Temple's bound for H₈⁷⁺ as a piece of the diamond lattice

Nuclei 1–8, each of charge 1, are fixed at (0,2,3), (1,3,4), (2,2,1), (2,4,3), (3,1,0), (3,3,2), (4,0,1) and (5,1,2), in units of 2.5/√3. An electron in ℝ³, at distances r₁, …, r₈ from them, has H = −½Δ − 1/r₁ − … − 1/r₈ in atomic units. We enclose its ground energy E from a trial function's mean ⟨H⟩ and variance σ².

Bounds are rounded outwards (lower ones down, upper ones up), and gaps come from the printed numbers. Each basis's ⟨H⟩ and Eckart's numerator are rounded up, and ρ and Eckart's denominator down.

The point group C₂ makes the sites within {1,8}, {2,7}, {3,6} and {4,5} equivalent. The distances, which the sums use unrounded, are
site | to 1 | to 2 | to 3 | to 4 | to 5 | to 6 | to 7 | to 8 | others' charge/distance, summed | ⟨H⟩ in its 1s orbital
1 | 0 | 2.5 | 4.08 | 4.08 | 6.29 | 4.79 | 7.07 | 7.5 | 1.53 | −2.02
2 | 2.5 | 0 | 4.79 | 2.5 | 7.07 | 4.08 | 7.5 | 7.07 | 1.67 | −2.15
3 | 4.08 | 4.79 | 0 | 4.08 | 2.5 | 2.5 | 4.08 | 4.79 | 1.95 | −2.43
4 | 4.08 | 2.5 | 4.08 | 0 | 6.29 | 2.5 | 7.07 | 6.29 | 1.75 | −2.23

The ground state has no node, so the group leaves it unchanged, and all trial functions below are invariant too. If ρ is at most the next level of that symmetry, then ⟨(H−E)(H−ρ)⟩ ≥ 0, so E ≥ ⟨H⟩ − σ²/(ρ − ⟨H⟩) once ⟨H⟩ < ρ. Birman–Schwinger with N Sturmian shells on each of the 8 sites and a bounded tail certifies these floors under the first three such levels:
N | lowest | second | third | time
2 | −5.57 | −5.57 | −5.56 | 20 ms
4 | −3.10 | −3.03 | −2.96 | 50 ms
6 | −2.69 | −2.49 | −2.34 | 0.2 s
8 | −2.63 | −2.34 | −2.16 | 1.2 s
9 | −2.617 | −2.310 | −2.129 | 2.1 s
So take ρ = −2.31.

As a first trial function u, add up
e^(−0.8rᵢ²) for i = 1,8;
e^(−0.8rᵢ²) for i = 2,7;
2e^(−0.1rᵢ²) + 10e^(−0.8rᵢ²) for i = 3,6;
−e^(−0.1rᵢ²) + 4e^(−0.8rᵢ²) for i = 4,5.
With T = −½Δ and V = T − H, normalized u has ⟨T⟩ = 0.509, ⟨V⟩ = 2.996, ‖Tu‖² = 0.818, 2⟨Tu,Vu⟩ = 4.000 and ⟨V²⟩ = 9.881. So ⟨H⟩ is in [−2.488, −2.487] and σ² = ‖Hu‖² − ⟨H⟩² ≈ 0.818 − 4.000 + 9.881 − 6.187, from unrounded integrals, is at most 0.512, which gives E ≥ −2.488 − 0.512/0.177 ≥ −5.39.

Now give each site Gaussians with exponents 0.02×2.5ʲ, j = 0–31 for s, 1–10 for p, 1–6 for d and 2–4 for f, and keep their combinations of that symmetry; the interval integrals take 26 s. Temple uses the Ritz vector, and Lehmann's bound is Temple's maximized over the basis, which grows in j or in angular momentum, whichever gives the smaller σ². The split is the percentage of σ² within 0.12 of a site, from 0.12 to 1.2, and beyond 1.2 (uncertified).
basis | size | ⟨H⟩ | σ² ≤ | split | Temple | Lehmann | its gap/(−E)
s, j≤3 | 16 | −2.504 | 0.350 | 32/51/17 | −4.31 | −4.20 | 65%
s, j≤6 | 28 | −2.561 | 0.260 | 72/18/10 | −3.60 | −3.46 | 35%
s, j≤10 | 44 | −2.563 | 0.0862 | 51/18/31 | −2.91 | −2.89 | 13%
sp, j≤10 | 164 | −2.598 | 0.0450 | 90/3/7 | −2.76 | −2.75 | 5.8%
sp, j≤15 | 184 | −2.5986 | 0.00842 | 51/13/36 | −2.628 | −2.626 | 1.1%
sp, j≤20 | 204 | −2.5986 | 0.00462 | 11/23/66 | −2.615 | −2.613 | 0.55%
spd, j≤20 | 324 | −2.60021 | 0.000821 | 53/10/37 | −2.6031 | −2.6030 | 0.11%
spd, j≤25 | 344 | −2.60021 | 0.000435 | 12/18/70 | −2.6018 | −2.6016 | 0.053%
spdf, j≤25 | 428 | −2.600315 | 8.07×10⁻⁵ | 58/14/28 | −2.60060 | −2.60057 | 0.0098%
spdf, j≤31 | 452 | −2.600315 | 3.96×10⁻⁵ | 14/29/57 | −2.60046 | −2.60043 | 0.0044%
In the last row Temple's bound is 3.96×10⁻⁵/0.290 ≈ 0.00014 under ⟨H⟩, and beats the Sturmian floor −2.617.

Raising the top exponent from 191 to 18626 divides σ² by 5.3 and lifts Temple's bound by 0.13, while the unrounded ⟨H⟩ moves by 8×10⁻⁶. A missing cusp costs variance in proportion to (charge × ψ)² at the site. The best ψ has |ψ| = 0.032 at {1,8}, |ψ| = 0.063 at {2,7}, |ψ| = 0.37 at {3,6} and |ψ| = 0.14 at {4,5}, which, counting every site, predicts shares of 1%, 2%, 85% and 12%; within 0.12 of the sites, the row sp, j≤10 has 1%, 2%, 84% and 13%.

Leaving out some of the 452 functions moves the two unrounded bounds as follows:
left out | ⟨H⟩ rises by | Lehmann falls by
j>10 | 8.0×10⁻⁶ | 0.13
exponents up to 0.05 | 2.6×10⁻⁷ | 2.3×10⁻⁶
p | 0.0014 | 0.018
d | 0.00039 | 0.0044
f | 9.9×10⁻⁵ | 0.0010
those on {1,8} | 0.00036 | 0.0012
those on {2,7} | 0.0012 | 0.0019
those on {3,6} | 0.057 | 0.15
those on {4,5} | 0.0059 | 0.017

The second level's floor from N = 4, −3.03, is under E itself and can't serve as ρ. With ρ = −2.49 from N = 6, Temple's last gap would be 0.00036 in place of 0.00014. Ignoring symmetry, ρ couldn't exceed the first excited level, about −2.402 (uncertified), which would widen the gap at least 1.4-fold. Lehmann's method with two levels under ρ = −2.13 gives E ≥ −2.60039. Its floor for the second level of this symmetry, with the second Ritz value, puts that level in [−2.27325, −2.27305], which is [0.32706, 0.32734] above E. By Eckart's inequality, at most (⟨H⟩ − E)/(ρ − E) ≤ 7.5×10⁻⁵/0.290 ≤ 0.00026 of the last Ritz vector's squared norm lies outside the true state. Altogether −2.60039 ≤ E ≤ −2.600315.